O(4) quantum rotors on the body-centred cubic lattice

Each site of the infinite body-centred cubic lattice has a unit vector n with 4 components, whose squared angular momentum L² has levels l(l + 2). A site has 8 neighbours.
H = ½ Σ L_i² − (1/3) Σ_⟨ij⟩ n_i·n_j.
Bound the ground-state energy per site, e.

Bounds are rounded outwards (lower ones down, upper ones up). Gaps come from the printed bounds.

Write the coupling as −(4/3)n·γn, where the matrix γ has 1/8 on bonds. Then −1 ≤ γ ≤ 1, and dropping L² gives e ≥ −4/3. Next give each bond the share |γ_ij| of its ends' kinetic energy. Its ground state is rotation invariant, and there it is |γ_ij| times the pendulum L² − (8/3) cos θ, with cos θ = n_i·n_j, which is tridiagonal on the zonal harmonics C_l, since cos θ C_l = ((l + 2)C_(l+1) + l C_(l−1))/(2l + 2). Its off-diagonal entries are negative, so putting any positive numbers in place of the C_l bounds it by the least ratio of a row's value to its C_l. Successive ratios C_l/C_(l−1) = 0.201, 0.106, 0.0721, 1, 1, … give at least −0.5365. The shares add up to ½ per site, so e ≥ −0.269.

Completing a square gives L_i² ≥ div F_i − F_i² for any tangent field F_i. For a matrix B = b(γ), let F_i be the part of (Bn)_i tangent to the sphere, and s = n_i·(Bn)_i. Then L_i² ≥ 3(B_ii − s) + s² − (Bn)_i², and s² − 3s ≥ −9/4. What is left of H is a quadratic form in unit vectors, which its extreme eigenvalue bounds, so
e ≥ (3/2) tr b − 9/8 − ½ max(b² + (8/3)γ),
with the trace taken per site and the maximum over −1 ≤ γ ≤ 1. Closed walks give tr γ² = 8/8² = 1/8, tr γ⁴ = 216/8⁴ and tr γ⁶ = 8000/8⁶, while tr γ = tr γ³ = tr γ⁵ = 0.
b = 1.804 − 0.739γ has tr b = 1.804 and b² + (8/3)γ = 3.254416 + (133/375000)γ + 0.546121γ² ≤ 3.8009, so e ≥ −0.320.
b = 1.739 − 0.809γ − 0.324γ² has tr b = 1.6985 and b² + (8/3)γ = 3.024121 − (220553/1500000)γ − 0.472391γ² + 0.524232γ³ + 0.104976γ⁴ ≤ 3.0342, so e ≥ −0.095.
b = 1.705 − 0.782γ − 0.28γ² − 0.153γ³ has tr b = 1.67 and b² + (8/3)γ = 2.907025 + (7/150000)γ − 0.343276γ² − 0.08381γ³ + 0.317692γ⁴ + 0.08568γ⁵ + 0.023409γ⁶ ≤ 2.9071, so e ≥ −0.074.
The spherical model's b = √(8/3 − (8/3)γ) has tr b ≥ 1.6019 by Gauss quadrature, so e ≥ −0.056, which is the spin-wave energy less 9/8.

From above, independent rotors with |ψ|² = exp(κ cos θ) have ⟨cos θ⟩ = m(κ) = I₂(κ)/I₁(κ) and energy (3/8)κm − (4/3)m². No κ that was tried goes below 0. Let h = (8/3)γn. The Jastrow state |ψ|² = exp(½β Σ n·h) has, by parts, the energy ((3/8)β − ½)⟨n·h⟩. Take β = 0.61. Given the neighbours, n·h has the mean |h|m(β|h|). As m(x)/x falls, |h| ≤ 8/3, and ⟨h²⟩ ≥ 8/9 by Griffiths' inequality, ⟨n·h⟩ ≥ (1/3)m(122/75) ≥ 0.1227, and e ≤ −0.033. Let |ψ|² be the distribution of the directions of Gaussian vectors, each component with covariance R = (8/3 + 0.94 − (8/3)γ)^(−1/2). Their correlation ρ ≥ 0.05365 across bonds gives ⟨n_i·n_j⟩ = (9π/32)ρ ₂F₁(½, ½; 3; ρ²) ≥ 0.04741. The kinetic energy is ⅛ of the Fisher information under rotations, which forgetting the lengths can't raise. So it is at most (3/2)(R_ii (R⁻¹)_ii − 1) ≤ 0.03307, and e ≤ 0.03307 − 4/3 × 0.04741 ≤ −0.030.

The table collects the lower bounds, by the degree of b. Gaps to −0.033 are relative to the best trial state's |e|, 0.033.
method | e ≥ | gap | seconds
single bonds | −0.269 | 715% | –
degree 1 | −0.320 | 870% | 0.005
degree 2 | −0.095 | 188% | 0.01
degree 3 | −0.074 | 124% | 0.01
degree 5 | −0.061 | 85% | 0.02
degree 8 | −0.057 | 73% | 0.07
square root | −0.056 | 70% | 0.1
So −0.056 ≤ e ≤ −0.033. Second-order perturbation theory gives −(4 × 1/9)/12 ≈ −0.037, which isn't excluded. Spin waves give −4/3 + 3/2 × 1.602 ≈ 1.07, above a trial state.

With the coupling scaled, and the better lower bound's gap relative to the size of the upper bound:
factor | e ≥ (bonds) | e ≥ (square root) | e ≤ | state | gap
1/8 | −0.004636 | −0.000777 | −0.000577 | Jastrow | 35%
1/4 | −0.01840 | −0.00311 | −0.00229 | Jastrow | 36%
1/2 | −0.0720 | −0.0127 | −0.0089 | Jastrow | 43%
2 | −0.889 | −0.394 | −0.221 | product | 78%
4 | −2.538 | −1.653 | −1.413 | product | 17%
16 | −15.08 | −12.85 | −12.48 | product | 3.0%